Onsager's bound for 16 ions in a round harmonic trap

16 classical point ions move in three dimensions: 4 of kind A (charge q = 1, stiffness s = 1) and 12 of kind B (charge q = 1, stiffness s = 6). A pair at distance r has the energy qq′/r, and the trap gives each particle qsρ²/2, where ρ is its distance from the centre. A charge 10 of the same sign is fixed at the centre. Enclose the lowest energy E₀.

Bounds are rounded outwards (lower ones down, upper ones up). Percentage gaps come from the printed bounds.

Onsager's idea is to smear each charge over a ball of radius a. By Newton's theorem that can only lower the repulsions, and it adds the self-energy 3q²/(5a). The result is a charged fluid, whose energy is convex in its density, so it can't lie below the fluid's equilibrium.

The fluid. A layer that encloses the charge y balances at ρ³ = y/s, and adds (3/2)(sy²)^(1/3) per unit charge, whose integral is 0.9(sy⁵)^(1/3). Stiffer kinds lie inside, with empty gaps between them.
kind | y | ρ | energy
B | 10 to 22 | 1.186 to 1.542 | 206.577
A | 22 to 26 | 2.802 to 2.962 | 49.909
The total is 256.486.

Smearing also raises a particle's trap energy by (3/10)qsa². The two costs are least at a³ = q/s, when the ball has the fluid's density, and then total 0.9q²/a. The table uses the unrounded a.
kind | a | cost each | cost in all
A | 1 | 0.9 | 3.600
B | 0.5503 | 1.63541 | 19.625
Subtracting 23.225 gives E₀ ≥ 233.26.

The best of 300 numerical descents gives 233.26 ≤ E₀ ≤ 239.20. Its particles lie at these ρ:
kind | fluid | crystal | 2a | median distance to the nearest particle of any kind
A | 2.80–2.96 | 4 at 2.82 | 2.00 | 1.99
B | 1.19–1.54 | 12 at 1.33 | 1.10 | 1.34

No two balls overlap in it, so the whole gap is the smeared crystal's energy above the fluid's. Relative to the correlation energy, 17.29, by which the crystal undercuts the 256.486 of the fluid, the gap is 34%. Other shapes, each at its best size, do no better:
smearing | lower bound | gap
hollow spheres | 232.10 | 41%
Gaussian clouds | 232.47 | 39%
balls of one radius, 0.595 | 232.28 | 40%

By the virial theorem the trap holds a third of E₀, so in any ground state its energy is between 77.75 and 79.74.